Raising a lower bound a few pairs of Majorana operators at a time: one N–H σ bond and one N–N σ bond of cis-diazene with its N3–H4 bond stretched to 2.05 Å

cis-diazene (H₂N₂, SMILES [H]/N=N\[H], with its heavy atoms numbered from the left), with its N3–H4 bond stretched from 1.04 to 2.05 Å. Bond lengths in Å: N2–N3 1.20. We keep 4 electrons in 4 localized RHF/6-31G* orbitals, and freeze the other 12. Filled in the mean field: 1 = σ(N2–N3), 2 = σ(N3–H4). Empty: 3 = σ*(N3–H4), 4 = σ*(N2–N3).

Let a_p and b_p remove an up and a down electron from orbital p, and E_pq = a_p†a_q + b_p†b_q. Then H = Σ h_pq E_pq + ½ Σ (pq|rs) (E_pq E_rs − δ_qr E_ps) is defined by these rounded integrals, with h_pq = h_qp and (pq|rs) = (qp|rs) = (rs|pq). Any others are set to zero. That can drop small repulsion integrals. With that and the rounding, this H is only a model of the active space. Energies are in millihartree.
h11 = −2909, h22 = −1584, h33 = −1523, h44 = −1304, h12 = −14, h13 = −4, h14 = 120, h23 = −321, h24 = 34, h34 = 39
(11|11) = 906, (11|22) = 379, (11|33) = 459, (11|44) = 793, (22|22) = 453, (22|33) = 451, (22|44) = 372, (33|33) = 490, (33|44) = 459, (44|44) = 762
(12|12) = 20, (13|13) = 20, (14|14) = 180, (23|23) = 174, (34|34) = 28
(11|23) = 169, (11|24) = −23, (22|14) = −63, (33|14) = −67, (33|23) = 45, (44|23) = 167, (44|24) = −17
(12|13) = 17, (12|34) = −19, (13|34) = −16, (14|23) = −52, (24|34) = 17

Number the spin orbitals so that c_p = a_p and c_(p+4) = b_p. Take the Majorana operators x_j = c_j† + c_j and w_j = c_j† − c_j, the second without its usual factor of i, to keep everything real. They all anticommute, and x_j† = x_j, w_j† = −w_j, x_j² = 1 and w_j² = −1. The occupation of spin orbital j is (1 − x_j w_j)/2. Then H is the average of this sum and its image under the exchange of up and down, j ↔ j + 4:
−3965.25 + 935 x1w1 + 14 x1w2 + 4 x1w3 + 2 x1w4 − 14 w1x2 − 4 w1x3 − 2 w1x4 + 252.5 x2w2 − 20.5 x2w3 − 2.5 x2w4 + 20.5 w2x3 + 2.5 w2x4 + 20 x3w3 − 39 x3w4 + 39 w3x4 − 597 x4w4 + 179.5 x1w1x2w2 + 76 x1w1x2w3 − 11.5 x1w1x2w4 − 76 x1w1w2x3 + 11.5 x1w1w2x4 + 219.5 x1w1x3w3 + 306.5 x1w1x4w4 + 226.5 x1w1x5w5 + 189.5 x1w1x6w6 + 84.5 x1w1x6w7 − 11.5 x1w1x6w8 − 84.5 x1w1w6x7 + 11.5 x1w1w6x8 + 229.5 x1w1x7w7 + 396.5 x1w1x8w8 − 31.5 x1x2w2w4 − 26 x1x2w3w4 + 16.5 x1w2x3w4 + 9.5 x1w2w3x4 + 5 x1w2x5w6 + 8.5 x1w3x5w6 − 10 x1w2w5x6 − 8.5 w1x3x5w6 − 9.5 x1w2x7w8 + 9.5 x1w2w7x8 − 25.5 x1x3w3w4 + 5 x1w3x5w7 − 8.5 x1w3w5x6 − 10 x1w3w5x7 − 8 x1w3x7w8 + 8 x1w3w7x8 + 45 x1w4x5w8 − 90 x1w4w5x8 − 31.5 x1w4x6w6 − 26 x1w4x6w7 + 26 x1w4w6x7 − 33.5 x1w4x7w7 + 31.5 w1x2w2x4 + 9.5 w1x2x3w4 + 16.5 w1x2w3x4 + 5 w1x2w5x6 + 8.5 w1x3w5x6 + 9.5 w1x2x7w8 − 9.5 w1x2w7x8 − 26 w1w2x3x4 + 25.5 w1x3w3x4 + 5 w1x3w5x7 + 8 w1x3x7w8 − 8 w1x3w7x8 + 45 w1x4w5x8 + 31.5 w1x4x6w6 + 26 w1x4x6w7 − 26 w1x4w6x7 + 33.5 w1x4x7w7 + 138.5 x2w2x3w3 + 186 x2w2x4w4 + 113.25 x2w2x6w6 + 225.5 x2w2x7w7 + 186 x2w2x8w8 + 75 x2w3x4w4 + 43.5 x2w3x6w7 − 87 x2w3w6x7 + 22.5 x2w3x7w7 + 83.5 x2w3x8w8 + 8.5 x2w4x7w8 − 8.5 x2w4w7x8 − 8.5 x2w4x8w8 − 75 w2x3x4w4 + 43.5 w2x3w6x7 − 22.5 w2x3x7w7 − 83.5 w2x3x8w8 − 8.5 w2x4x7w8 + 8.5 w2x4w7x8 + 8.5 w2x4x8w8 + 215.5 x3w3x4w4 + 122.5 x3w3x7w7 + 229.5 x3w3x8w8 + 7 x3w4x7w8 − 14 x3w4w7x8 + 7 w3x4w7x8 + 190.5 x4w4x8w8

E₀ is the lowest energy of this finite-basis H for N↑ = 2 up and N↓ = 2 down electrons. ⟨H⟩ is linear in the moments, the expectation values of products of Majorana operators. As H is real, we can take the state to be real. Then products that are minus their own adjoint have moment zero, and so do those that change N↑ by an odd number. We also average the state over the exchange, so that images have the same moment. Minimizing ⟨H⟩ over all values of the moments that meet a chosen set of necessary conditions is a semidefinite program, and gives a lower bound (the moment or sum-of-squares hierarchy, or bootstrap).

The conditions that we impose are:
- Box bounds: every moment is within ±1.
- The square O†O has ⟨O†O⟩ ≥ 0 for every real combination O of the operators in a chosen basis, so that their moment matrix ⟨A†B⟩ is positive semidefinite. The basis can hold 1 and any product of two Majorana operators. The matrix has two blocks: mixed, for those that change N↑ by one, and same-spin, for the others. A moment enters the program when it first appears in H or in a condition, so a larger basis can bring new unknowns. So we test a candidate on the known part of its matrix, leaving out the operators whose products with it are new moments.
- Sum rules: ⟨(2N↑ − 4)P⟩ = ⟨(2N↓ − 4)P⟩ = 0 for every operator P that the basis can hold, where 2N↑ = 4 − x1w1 − x2w2 − x3w3 − x4w4 and 2N↓ = 4 − x5w5 − x6w6 − x7w7 − x8w8.

This H is small enough to diagonalize, so we do that first. To make a trial state, we take the main kets of the exact lowest state, and optimize and round their amplitudes. This trial state, which we don't normalize, gives an upper bound. Its kets give the occupations of the spin orbitals, whose creators stand in that order.
ψ = 50|11001100⟩ − 16|10101010⟩ − 3|01010101⟩ + 2|10101100⟩ + 2|11001010⟩ − |00111100⟩ − |01011010⟩ − |10100101⟩ − |11000011⟩ + |00110011⟩
Its energy is U ≈ −6221.013, and its correlation energy, counted from its first ket, is 70. By the gap we mean U minus the lower bound, and by a gain or loss a rise or fall of the lower bound. We also use E₀ to judge our progress and decide when to stop.

We start with these operators in the basis:
Block same-spin: all but x1x2, x1x3, x1x4, w1w2, w1w3, w1w4, x2x3, x2x4, w2w3, w2w4, x3x4, w3w4, x5x6, x5x7, x5x8, w5w6, w5w7, w5w8, x6x7, x6x8, w6w7, w6w8, x7x8 and w7w8
The bound is then −6527.

At each step we look for single operators or small groups that would rule out the current minimizer, and shortlist them, mainly by cheap estimates that use ψ. We try each candidate by solving again, and keep the one that raises the bound most per operator. Those that we show or work through are picked afterwards: the winner, and a sample that favours large gains and violations. Choices are made before rounding, and ties or very near ties are broken arbitrarily. Gains, losses and computed bounds follow from the rounded gaps, so a very small gain or loss shows as zero. Moments, matrix entries, weights and other diagnostics are each rounded from unrounded values, so they can disagree in the last digits, or show as zero when small. Numbers are computed in floating point unless they are called proved. Proved bounds are rounded outwards, and the windows between them come from the printed numbers, as do percentages. By the minimizer we mean the optimal moments, taken near their analytic centre if they aren't unique.

The dual solution is a certificate: it writes ⟨H⟩ as the bound plus nonnegative terms, such as weighted squares. A term's slack is its value in ψ, so the slacks add up to the gap and show where the bound, or ψ, falls short. In a tight certificate, an operator's square can therefore have a large weight only if the operator nearly annihilates ψ. A certificate's split into squares isn't unique, so squares that we quote in different places can come from different splits. If a square averages to −v at the minimizer, forcing it up to zero should raise the bound by about kv²/2, where k is its stiffness. A new operator often gains more than that, since it allows other squares too. One extra solve gives the stiffness of every square: 1/k = gᵀ(∇²Φ)⁻¹g, where g is the gradient of that average with respect to the independent moments, and Φ = −μ Σ log det is the interior-point solver's barrier, summed over the blocks and scalar inequalities, at the central path's point with μ = gap/200.

Step 1. The gap is 306. We try 29 candidates, and show 7.
Terms with most slack, taking at most one from each block: the square of x1w4 − w1x4 + x5w8 − w5x8 + … with weight 22 has 162.
The off-diagonal moments that lower the minimizer's energy most, relative to ψ, are ⟨x1w4w5x8⟩ = 1.00 (0.12 in ψ; coefficient −90 in ⟨H⟩, counting every term with this moment), ⟨x1w4x5w8⟩ = −1.00 (−0.12 in ψ; coefficient 45 in ⟨H⟩), ⟨w1x4w5x8⟩ = −1.00 (−0.12 in ψ; coefficient 45 in ⟨H⟩) and ⟨x2w3w6x7⟩ = 1.00 (0.57 in ψ; coefficient −87 in ⟨H⟩).
add | lowest eigenvector of the enlarged matrix | eigenvalue −v | eigenvector's square in ψ | k | kv²/2 | gain
x1x4 | 0.6 x1x4 − 0.5 x1w4 + 0.5 w1x4 − 0.3 x5w8 + … | −0.68 | 0.49 | 1500 | 347 | 165
w1w4 | 0.6 w1w4 + 0.5 x1w4 − 0.5 w1x4 + 0.3 x5w8 + … | −0.68 | 0.49 | 1500 | 347 | 165
w2w3 | 0.6 w2w3 + 0.5 x2w3 − 0.5 w2x3 + 0.3 x6w7 + … | −0.68 | 0.075 | 490 | 113 | 96
x5x8 | 0.6 x5x8 − 0.5 x5w8 + 0.5 w5x8 − 0.3 x1w4 + … | −0.68 | 0.49 | 1500 | 347 | 165
w5w8 | 0.6 w5w8 + 0.5 x5w8 − 0.5 w5x8 + 0.3 x1w4 + … | −0.68 | 0.49 | 1500 | 347 | 165
x7x8 | 0.7 x7x8 − 0.4 x7w8 + 0.3 x6w7 − 0.3 w7x8 + … | −0.031 | 0.15 | 300 | <1 | 0
x1x8, x1w8, w4w5 | 0.7 x1x8 − 0.5 x1w8 + 0.5 w4w5 | −0.41 | 0.22 | 2700 | 227 | 105
We keep x1x4. To see why x1x4 and w1x4 go together, note that x1x4|11001100⟩ = −w1x4|11001100⟩. So this ket of ψ is annihilated by x1x4 + w1x4. Its square averages to 0.017 in ψ, against 1.0 for x1x4 alone. The new certificate has x1x4 in the square of x1x4 + 0.51 w1x4 − 0.5 x1w4 − 0.07 x5w8 + …, with weight 614.

Step 2. The gap is 140.7. We try 27 candidates, and show 11.
Terms with most slack: the square of x2w2 + 0.99 x6w6 − 0.93 x2w3 − 0.93 x6w7 + … with weight 24 has 73.
(a) The minimizer has ⟨w2x3w6x7⟩ = −1.00 (−0.57 in ψ; coefficient 43.5 in ⟨H⟩) and ⟨x3w3⟩ = 1.00 (0.81 in ψ). For O = w2x3 − 0.7 w2w3 + 0.7 w6x7,
⟨O†O⟩ = 1.98 − 1.4⟨x3w3⟩ + 1.4⟨w2x3w6x7⟩ = 1.98 − 1.40 − 1.40 = −0.82, against 0.042 in ψ.
Adding w2w3 would give the enlarged matrix the lowest eigenvalue −0.69, whose eigenvector's square has stiffness 1200, which suggests a gain of 286, except that a gain can't exceed the gap. It gains 96.6.
(b) The minimizer has ⟨x1w3w5x7⟩ = 0.99 (0.00 in ψ; coefficient −10 in ⟨H⟩) and ⟨x1w1⟩ = −0.99. For O = x1x7 + 0.7 w1x7 + 0.7 w3w5,
⟨O†O⟩ = 1.98 + 1.4⟨x1w1⟩ − 1.4⟨x1w3w5x7⟩ = 1.98 − 1.39 − 1.39 = −0.80, against 0.59 in ψ.
Adding x1x7, w1x7 and w3w5 would give eigenvalue −0.40 and stiffness 110, so we expect 8.8. They gain 12.1.
Gains from other candidates: x1x3 → 19.9; w1w3 → 19.9; x3x4 → 1.5; w3w4 → 1.5; w5w6 → 1.5; x6x7 → 96.1; w6w7 → 96.5; w7w8 → 1.5; x1x7, w3x5 and w3w5 → 12.1.
We keep w2w3. Note that w2w3|11001100⟩ = −x2w3|11001100⟩. So this ket of ψ is annihilated by w2w3 + x2w3. Its square averages to 0.38 in ψ, against 1.0 for w2w3 alone. The new certificate has w2w3 in the square of x2w3 + 0.96 w2w3 − 0.68 w6x7 − 0.65 x6w6 + …, with weight 70.

Step 3. The gap is 44.1. We try 26 candidates, and show 11.
Terms with most slack: the square of x1w3 + w7x8 − x7w8 + x5w7 + … with weight 2.5 has 20.
(a) The minimizer has ⟨w1x3w5x7⟩ = −0.97 (0.00 in ψ; coefficient 5 in ⟨H⟩) and ⟨x1w1⟩ = −0.99. For O = w1x3 + 0.7 x1x3 + 0.7 w5x7,
⟨O†O⟩ = 1.98 + 1.4⟨x1w1⟩ + 1.4⟨w1x3w5x7⟩ = 1.98 − 1.39 − 1.36 = −0.77, against 0.59 in ψ.
Adding x1x3 would give eigenvalue −0.56 and stiffness 48, so we expect 7.5. It gains 15.1.
(b) For O = w5x7 + 0.7 w1x3 + 0.7 x5x7,
⟨O†O⟩ = 1.98 + 1.4⟨w1x3w5x7⟩ + 1.4⟨x1w1⟩ = 1.98 − 1.36 − 1.39 = −0.77, against 0.59 in ψ.
Adding x5x7 would bring in the new moments ⟨x1x4x5x7⟩ and ⟨x1x3w6w7⟩, and give eigenvalue −0.55 and stiffness 48, so we expect 7.3. It gains 15.1.
Gains from other candidates: w1w3 → 13.6; w1w4 → 1.0; w2w4 → 8.8; w5w7 → 13.4; w6w8 → 7.9; x7x8 → 1.9; x1x5, x1w5 and w3w7 → 1.5; x1x5, w1x5 and w3w7 → 1.5; x1w7, w3x5 and w3w5 → 1.5.
We keep x1x3. Note that x1x3|11001100⟩ = −w1x3|11001100⟩. So this ket of ψ is annihilated by x1x3 + w1x3. Its square averages to 0.017 in ψ, against 1.0 for x1x3 alone. The new certificate has x1x3 in the square of x1x3 + 0.85 w1x3 − 0.26 w1x4 − 0.26 x1w4 + …, with weight 58, and its cross terms with x1x3 supply −31 of the coefficient −39 of ⟨x3w4⟩ in ⟨H⟩.

Step 4. The gap is 28.96. We try 23 candidates, and show 8.
Terms with most slack: the square of x1x3 + 0.76 w1x3 + 0.63 x7w8 − 0.63 w7x8 + … with weight 13 has 8.
Off the diagonal, the energy is lowered most by ⟨x2w3w6x7⟩ = 0.70 (0.57 in ψ; coefficient −87 in ⟨H⟩), ⟨x2w3x6w7⟩ = −0.71 (−0.57 in ψ; coefficient 43.5 in ⟨H⟩), ⟨w2x3w6x7⟩ = −0.70 (−0.57 in ψ; coefficient 43.5 in ⟨H⟩) and ⟨w1x2w5x6⟩ = −0.98 (0.00 in ψ; coefficient 5 in ⟨H⟩).
The minimizer has ⟨w2x4w7x8⟩ = −0.47 (0.00 in ψ; coefficient 8.5 in ⟨H⟩), ⟨w2x4x7w8⟩ = 0.22 (0.00 in ψ; coefficient −8.5 in ⟨H⟩), ⟨x4w4⟩ = 0.99 and ⟨x3w3x4w4⟩ = 0.67. For O = w6x8 − 0.8 w6w8 + 0.7 w3x4 − 0.5 x3w4,
⟨O†O⟩ = 2.38 − 1.6⟨x4w4⟩ + 1.4⟨w2x4w7x8⟩ − ⟨w2x4x7w8⟩ − 0.7⟨x3w3x4w4⟩ = 2.38 − 1.58 − 0.66 − 0.22 − 0.47 = −0.55, against 0.23 in ψ.
Adding w6w8 would bring in the new moments ⟨x1x3w6w8⟩, ⟨x1x4w6w8⟩ and ⟨w2w4w6w7⟩, and give eigenvalue −0.34 and stiffness 260, so we expect 15. It gains 7.29.
Other candidates:
add | eigenvector | −v | in ψ | k | kv²/2 | gain
x1x2 | 0.6 w1x2 + 0.5 x1x2 + 0.4 w5x6 + 0.4 x1w2 + … | −0.55 | 0.62 | 0.75 | 0.11 | 0.41
w1w2 | 0.6 x1w2 + 0.5 w1w2 + 0.4 x5w6 + 0.4 w1x2 + … | −0.55 | 0.62 | 0.75 | 0.11 | 0.43
x2x4 | 0.5 x2w4 − 0.5 x2x4 + 0.4 x7w8 − 0.4 w7x8 + … | −0.34 | 0.16 | 240 | 14 | 7.43
w2w4 | 0.5 w2x4 − 0.5 w2w4 + 0.4 w7x8 − 0.4 x7w8 + … | −0.34 | 0.17 | 260 | 15 | 7.50
w3w4 | 0.7 w3x4 − 0.5 w3w4 + 0.4 w6x8 + 0.2 x2w4 + … | −0.15 | 0.27 | 5.3 | 0.06 | 0.98
x6x8 | 0.5 x6w8 − 0.5 x6x8 + 0.4 x3w4 − 0.4 w3x4 + … | −0.34 | 0.17 | 240 | 14 | 7.11
x1w7, w3x5, w3w5 | 0.7 w3x5 + 0.6 w3w5 + 0.3 x1w7 | −0.13 | 0.13 | 47 | 0.40 | 0.42
We keep w2w4. Note that w2w4|11001100⟩ = w2x4|11001100⟩. So this ket of ψ is annihilated by w2w4 − w2x4. Its square averages to 0.017 in ψ, against 1.0 for w2w4 alone. The new certificate has w2w4 in the square of w2w4 − 0.69 w2x4 − 0.53 w7x8 − 0.36 w2x3 + …, with weight 14, and its cross terms with w2w4 supply −10 of the coefficient −39 of ⟨x3w4⟩ in ⟨H⟩.

Step 5. The gap is 21.46. We try 21 candidates, and show 7.
Terms with most slack: the square of w2w3 − 0.99 x6w6 − 0.92 x2w2 − 0.72 w2x3 + … with weight 22 has 7.
Off the diagonal, the energy is lowered most by ⟨x2w3w6x7⟩ = 0.70 (0.57 in ψ; coefficient −87 in ⟨H⟩), ⟨x2w3x6w7⟩ = −0.71 (−0.57 in ψ; coefficient 43.5 in ⟨H⟩), ⟨w2x3w6x7⟩ = −0.70 (−0.57 in ψ; coefficient 43.5 in ⟨H⟩) and ⟨x1w1x2w3⟩ = −0.02 (0.05 in ψ; coefficient 76 in ⟨H⟩).
The minimizer has ⟨x1w3x5w7⟩ = −0.54 (0.00 in ψ; coefficient 5 in ⟨H⟩) and ⟨x1w1⟩ = −0.99. For O = x1w3 + 0.9 w1w3 + 0.5 x5w7,
⟨O†O⟩ = 2.06 + 1.8⟨x1w1⟩ + ⟨x1w3x5w7⟩ = 2.06 − 1.78 − 0.54 = −0.26, against 0.28 in ψ.
Adding w1w3 would bring in the new moment ⟨w1w2w3w4⟩, and give eigenvalue −0.18 and stiffness 43, so we expect 0.70. It gains 2.19.
Other candidates:
add | eigenvector | −v | in ψ | k | kv²/2 | gain
x1x2 | 0.6 w1x2 + 0.5 x1x2 + 0.4 w5x6 + 0.3 x1w2 + … | −0.52 | 0.61 | 0.53 | 0.07 | 0.40
x2x4 | 0.7 x2w4 − 0.5 x2x4 + 0.3 x7w8 − 0.3 w7x8 + … | −0.16 | 0.084 | 260 | 3.3 | 2.55
x5x6 | 0.6 w5x6 + 0.5 x5x6 + 0.4 w1x2 + 0.3 x5w6 + … | −0.52 | 0.61 | 0.53 | 0.07 | 0.31
w5w7 | 0.7 x5w7 + 0.5 w5w7 + 0.4 x1w3 + 0.2 w1x3 + … | −0.18 | 0.11 | 44 | 0.71 | 2.14
x7x8 | 0.6 x7w8 − 0.5 x7x8 + 0.4 w1x2 + 0.3 x1w2 + … | −0.20 | 0.63 | 0.90 | 0.02 | 0.35
x1x5, w1x5, w3w7 | 0.7 x1x5 + 0.6 w1x5 + 0.3 w3w7 | −0.13 | 0.13 | 74 | 0.63 | 0.55
We keep x2x4. Note that x2x4|11001100⟩ = x2w4|11001100⟩. So this ket of ψ is annihilated by x2x4 − x2w4. Its square averages to 0.017 in ψ, against 1.0 for x2x4 alone. The new certificate has x2x4 in the square of w1x4 + 0.71 x1x4 + 0.53 x2x4 − 0.51 x2w4 − 0.33 x2w3 + …, with weight 60, and its cross terms with x2x4 supply 21 of the coefficient 39 of ⟨w3x4⟩ in ⟨H⟩.

Step 6. The gap is 18.91. We try 20 candidates, and show 7.
add | eigenvector | −v | in ψ | k | kv²/2 | gain
w1w3 | 0.7 x1w3 + 0.5 w1w3 + 0.4 x5w7 + 0.2 w5x7 + … | −0.17 | 0.11 | 43 | 0.62 | 1.94
x3x4 | 0.6 x3w4 − 0.5 x3x4 + 0.4 x7w8 + 0.4 w3x4 + … | −0.55 | 0.62 | 0.47 | 0.07 | 0.34
x5x6 | 0.6 w5x6 + 0.5 x5x6 + 0.4 w1x2 + 0.4 x5w6 + … | −0.55 | 0.62 | 0.48 | 0.07 | 0.26
w5w6 | 0.6 x5w6 + 0.5 w5w6 + 0.4 x1w2 + 0.4 w5x6 + … | −0.55 | 0.62 | 0.48 | 0.07 | 0.25
w5w7 | 0.7 x5w7 + 0.5 w5w7 + 0.4 x1w3 + 0.2 w1x3 + … | −0.17 | 0.11 | 44 | 0.64 | 1.93
x7x8 | 0.6 x7w8 − 0.5 x7x8 + 0.4 x3w4 + 0.4 w7x8 + … | −0.55 | 0.62 | 0.47 | 0.07 | 0.23
x3w8, x4x7, w4x7 | 0.7 w4x7 − 0.5 x4x7 + 0.5 x3w8 | −0.38 | 0.29 | 1.6 | 0.12 | 0.00
We keep w1w3.

Step 7. The gap is 16.97. We try 36 candidates, and show 5.
Gains from some candidates: w3w4 → 0.31; x5x6 → 0.24; x7x8 → 0.20; w1x5, w1w5 and x2x6 → 0.01; w3x8, x4w7 and w4w7 → 0.00.
A larger group can help where its members can't. So when progress is slow, we may also add many of a block's operators at once, and repeatedly drop those that the certificate needs least. Of the groups along the way that are small enough for one step (never over 14) and keep over 15% of the gain that the pruning starts with, we take the one that gains most per operator. Blocks that lack fewer than four operators are left out. A dash means that the operators added gain too little to be worth pruning, or that pruning left no such group. In block mixed the pruning starts from only 40 of the missing operators.
block | missing operators | gain from all | group left by pruning | its gain | per operator
same-spin | 18 | 4.15 | x7x8, w7w8 | 2.23 | 1.12
mixed | 64 | 13.87 | x2x6, w2x6, w2w6, x3w7 | 6.47 | 1.62
We keep x2x6, w2x6, w2w6 and x3w7.

Step 8. The gap is 10.50. We try 30 candidates, and show 7.
Off the diagonal, the energy is lowered most by ⟨x3w4x7w8⟩ = −0.95 (0.00 in ψ; coefficient 7 in ⟨H⟩), ⟨w3x4w7x8⟩ = −0.94 (0.00 in ψ; coefficient 7 in ⟨H⟩), ⟨x2w3w6x7⟩ = 0.63 (0.57 in ψ; coefficient −87 in ⟨H⟩) and ⟨w1x2w5x6⟩ = −0.98 (0.00 in ψ; coefficient 5 in ⟨H⟩).
add | eigenvector | −v | in ψ | k | kv²/2 | gain
x1x2 | 0.6 w1x2 + 0.5 x1x2 + 0.4 x1w2 + 0.4 w5x6 + … | −0.57 | 0.62 | 0.27 | 0.04 | 0.40
x1w5 | 0.8 w2x6 − 0.5 x1w5 + 0.3 x2x6 + 0.3 w2w6 | −0.12 | 0.47 | 0.75 | 0.01 | 0.00
x2x7 | 0.8 w2x6 + 0.5 x3w7 + 0.3 w2w6 − 0.04 x2x7 + … | −0.0016 | 0.0073 | 94000 | 0.12 | 0.12
x2w7 | 0.8 w2x6 + 0.5 x3w7 + 0.3 w2w6 − 0.09 x2w7 + … | −0.0081 | 0.0057 | 17000 | 0.56 | 0.61
x2w7, w2w7 | 0.7 w2x6 + 0.4 x3w7 + 0.4 x2x6 + 0.2 w2w6 + … | −0.023 | 0.0087 | 2300 | 0.61 | 1.04
w2x7 | 0.8 w2x6 + 0.5 x3w7 + 0.3 w2w6 + 0.07 w2x7 + … | −0.0046 | 0.0051 | 28000 | 0.30 | 0.32
x3x6, x3w6 | 0.7 w2x6 + 0.4 x3w7 + 0.4 w2w6 + 0.2 x2x6 + … | −0.022 | 0.0086 | 2300 | 0.56 | 1.03
We keep x2w7.

Step 9. The gap is 9.89. We try 29 candidates, and show 5.
Terms with most slack: the square of w1w3 + 0.95 x1w3 − 0.82 w1x3 − 0.77 x1x3 + … with weight 9.0 has 4.1.
Gains from some candidates: x1x2 → 0.36; x3x4 → 0.37; w3w4 → 0.39; w5w6 → 0.22; w2w7 → 0.43.
We again add many operators at once and prune them. In block mixed the pruning starts from only 40 of the missing operators.
block | missing operators | gain from all | group left by pruning | its gain | per operator
same-spin | 18 | 3.73 | x1x2, w1w2 | 2.11 | 1.06
mixed | 59 | 6.79 | x1x5, x1w5, w1w5, w2w7, w3w7, x4x8, w4w8 | 2.40 | 0.34
We keep x1x2 and w1w2.

Step 10. The gap is 7.78. We try 29 candidates, and show 5.
Off the diagonal, the energy is lowered most by ⟨x3w4x7w8⟩ = −0.99 (0.00 in ψ; coefficient 7 in ⟨H⟩), ⟨w3x4w7x8⟩ = −0.97 (0.00 in ψ; coefficient 7 in ⟨H⟩), ⟨x2w3w6x7⟩ = 0.61 (0.57 in ψ; coefficient −87 in ⟨H⟩) and ⟨x1w1w2x3⟩ = −0.01 (−0.05 in ψ; coefficient −76 in ⟨H⟩).
Gains from some candidates: w1w4 → 0.04; x3x4 → 0.18; x7x8 → 0.08; w2w7 → 0.29; x3x7 and w4w8 → 0.01.
We again add many operators at once and prune them. In block mixed the pruning starts from only 40 of the missing operators.
block | missing operators | gain from all | group left by pruning | its gain | per operator
same-spin | 16 | 1.62 | x3x4, w3w4 | 1.59 | 0.80
mixed | 59 | 4.89 | w2w7, x4w7 | 0.33 | 0.17
We keep x3x4 and w3w4.

In tables, O combines the new operators, and perhaps some already in the basis, so that its square has a negative average at the minimizer.

Steps 11 to 21, showing only what we keep:
step | gap | add | O | ⟨O†O⟩ | in ψ | gain
11 | 6.19 | w2w7 | w2x6 + 0.8 x2x6 + 0.6 x3w7 − 0.26 x2w7 − 0.24 w2w7 | −0.0085 | 0.010 | 0.27
12 | 5.92 | x1x5, w1x5, w1w5 | w1x5 + 0.5 x1x5 + 0.5 w1w5 + 0.1 x3w7 | −0.010 | 0.026 | 0.36
13 | 5.56 | x4w8 | w1x5 + 0.5 x1x5 + 0.5 w1w5 + 0.1 x4w8 | −0.010 | 0.0022 | 0.77
14 | 4.79 | x3x6 | w2w7 + 0.9 x2w7 + 0.6 x3x6 − 0.3 x4w8 | −0.11 | 0.11 | 0.17
15 | 4.62 | x5x6 | x1w2 + w1w2 − x5x6 − w5x6 | −0.061 | 0.035 | 0.30
16 | 4.32 | w3w7 | w3w7 + 0.9 x1x5 + 0.9 w1x5 − 0.7 x3w7 + 0.6 x2x6 | −0.080 | 0.041 | 0.26
17 | 4.06 | x3w6, x3x7, w3x6 | w1x5 + w1w5 + 0.9 x3w6 + 0.9 w3x6 + 0.1 x3x7 | −0.10 | 0.032 | 0.44
18 | 3.62 | w4w8 | x3w6 − x4w8 + w4w8 + 0.8 x3x6 − 0.5 x2w7 | −0.18 | 0.028 | 0.10
19 | 3.52 | w6w8 | w3x4 − w3w4 + w6x8 − w6w8 | −0.13 | 0.035 | 0.32
20 | 3.20 | w4x8 | w4x8 − w4w8 + 0.8 x3w6 + 0.8 w3x6 − 0.1 w1w5 | −0.061 | 0.014 | 0.11
21 | 3.09 | w5w8 | (no short one found with round coefficients and a sizeable violation) | – | – | 0.15

At steps 11, 17 and 18 we also tried adding many operators at once and pruning them, but got no better small group. With 30 operators added, the bound is −6223.956 and the gap is 2.943. We stop here to keep the program small.

Gains from completing one block: same-spin → 0.234; mixed → 0.880.
Putting every allowed operator into the basis would leave a gap of 1.894.

The sum-of-squares certificate for the conditions that we chose, rounded to rational numbers and verified in exact arithmetic, proves E₀ ≥ −6223.957. These are some of its main squares:
weight | operator | slack
386 | x1x4 − 0.59 x1w4 + 0.43 w1x4 − 0.15 x5w8 + … | 0.24
159 | w5w8 − 0.58 w5x8 + 0.43 x5w8 − 0.11 x2w2 + … | 0.10
135 | x3w3 + 0.97 x2w2 − 0.57 w2w3 − 0.44 x2w3 + … | 0.43
116 | w1x5 + 0.57 x1x5 + 0.45 w4x8 + 0.4 w1w5 + … | 0.18
27 | w2x6 + 0.63 x3w7 + 0.43 x2x6 − 0.42 x3x6 + … | 0.16
10 | w3x4 − 0.86 w3w4 + 0.75 w1w3 + 0.75 x1w2 + … | 0.95

With the trial state, we have proved −6223.957 ≤ E₀ ≤ −6221.013, a window of 2.944, or 4.2% of ψ's correlation energy. Our earlier diagonalization gave E₀ ≈ −6221.853, so the lower bound is off by 2.104 and the upper by 0.840.